The Hartree–Fock weight in 4-chloroaniline, from energy moments

4-Chloroaniline, C₆H₆ClN, is the planar ring C(NH₂)–CH–CH–C(Cl)–CH–CH, numbered 1 to 6 in that order, with N7 on C1 and Cl8 on C4. The ring atoms lie on a circle in the yz plane, with z pointing from its centre to C1 and numbers increasing from +z towards +y, and outside bonds are radial (120° angles within substituents). Its bonds, and their symmetric copies, are C1–C2 = 1.41, C2–C3 = 1.39, C3–C4 = 1.40, C1–N7 = 1.38, C4–Cl8 = 1.76, N–H = 1.01 and C–H = 1.09 Å. Ĥ is the Coulomb Hamiltonian of 10 π electrons (56 more are frozen) in 8 orbitals: π₁² π₂² π₃² π₄² π₅² of Hartree–Fock (RHF) in cc-pVDZ, and the 3 virtual π combinations closest to the STO-3G space. Its rounded integrals define a finite-basis problem, not the continuum one. Energies are in mEh, with totals counted from E(RHF) = −744.674 Eh. The Fock levels are π₁ −548 (21% on C1), π₂ −496 (42% on Cl8), π₃ −424 (41% on Cl8), π₄ −349 (26% each on C2 and C6), π₅ −285 (25% on C4), π₆ 232 (26% each on C3 and C5), π₇ 242 (35% on C1) and π₈ 459 (20% on C1). Percentages are uncertified weights of orbitals on atoms and, below, of vectors in excitations i → a of the RHF determinant (only the largest are listed).

ψ is the lowest of 616 ¹A₁ states (in C₂v), with energy E₀. Bound w = |⟨Φ|ψ⟩|², for the RHF determinant Φ, from its Lanczos coefficients a_k (diagonal) and b_k, which encode its energy moments, and a sharp floor under the second level. Bounds are rounded outwards. Widths are taken from the printed bounds; other table entries, intermediate steps and diagnostics use unrounded values.

As exceptions, (V/D)², the share of the variance and the share of the slack come from the printed numbers.

The second ¹A₁ level (74% π₅ → π₇), rounded down, is β = 269. A verified Cholesky factorization of Ĥ − β plus a rank-one term proves that only ψ lies below it (this step needs the whole matrix, and is not timed below). So w is Φ's whole weight below 269. These are the heaviest excitations in ψ, each with the norm V and mean energy D of its part of ĤΦ, and the first-order weight (V/D)² (all uncertified):
excitation | coupling V | energy D | (V/D)² | weight in ψ
π₄ π₅ → π₆ π₇ | 86 | 737 | 0.014 | 0.019
π₄² → π₆² | 80 | 674 | 0.014 | 0.016
π₅² → π₇² | 63 | 636 | 0.0098 | 0.011
π₁ π₄ → π₆ π₈ | 61 | 1210 | 0.0025 | 0.0060
π₁ π₅ → π₇ π₈ | 53 | 1230 | 0.0019 | 0.0050

Their V² make up 47% of the variance, b₁² = 226.39². With a₁ = 0, Cantelli's inequality gives w ≥ 269²/(269² + 226.39²) ≈ 0.585. Next, a₂ = 878.68, so the Ritz values are 439.34 ∓ √(439.34² + 226.39²) = −54.90 and 933.58. As E₀ is below the first, averaging (Ĥ − 933.58)² in Φ gives w ≤ (226.39² + 933.58²)/988.48² ≈ 0.945 (Gauss). For the other side, the pivots of the Lanczos matrix minus β start from d₁ = −269, with d₂ = 878.68 − 269 + 226.39²/269 = 800.2. Closing the chain with a* = β + b₂²/d₂ = 269 + 399.05²/800.2 = 468.0 makes β an eigenvalue, with the levels −77.2, 269 and 1154.9 (Gauss–Radau) and the lowest eigenvector (1, −0.3410, 0.2496). No spectrum with these moments has less weight below β (Chebyshev–Markov–Stieltjes), so w ≥ 1/(1 + 0.3410² + 0.2496²) ≈ 0.848.

Repeating this for 8 steps (4 ms to find a_k and b_k), the lowest levels also enclose E₀ (Lehmann, Ritz). The last column uses the uncertified w = 0.91203:
k | a_k | b_k | d_k | a* | E₀ ≥ | E₀ ≤ | w ≥ | w ≤ | width/(1 − w)
1 | 0 | 226 | −269 | 78 | −190.6 | 0 | 0.585 | 1 | 4.7
2 | 879 | 399 | 800 | 468 | −77.3 | −54.9 | 0.848 | 0.945 | 1.1
3 | 1252 | 635 | 784 | 783 | −67.7 | −62.5 | 0.892 | 0.924 | 0.36
4 | 1760 | 697 | 977 | 767 | −65.5 | −64.2 | 0.9066 | 0.9153 | 0.099
5 | 1805 | 748 | 1038 | 808 | −64.91 | −64.64 | 0.9105 | 0.9131 | 0.030
6 | 2172 | 989 | 1364 | 986 | −64.785 | −64.713 | 0.91172 | 0.91248 | 0.0086
7 | 2008 | 1119 | 1023 | 1493 | −64.764 | −64.737 | 0.91194 | 0.91226 | 0.0036
8 | 2334 | 1068 | 841 | 1626 | −64.7590 | −64.7498 | 0.91200 | 0.91213 | 0.0015

At k = 3, 63% of the slack is in the lower bound, whose spectrum puts 0.060 at 269. The true second level has 0.0035, and the heaviest excited levels have 0.014 at 447 (46% π₂ → π₇), 0.024 at 493 (18% π₄ π₅ → π₆ π₇) and 0.0044 at 505 (22% π₄ π₅ → π₆ π₇), uncertified. Lowering β to 102 or 2 would leave w ≥ 0.829 or 0.564. Knowing E₀ = −64.76 would give Eckart's w ≥ 269/333.76 ≈ 0.805, and Gordon's w ≤ 1/(1 + (64.76/226.39)²) ≈ 0.925, and then [0.899, 0.915] at k = 2, [0.9091, 0.9126] at k = 3 and [0.91142, 0.91220] at k = 4.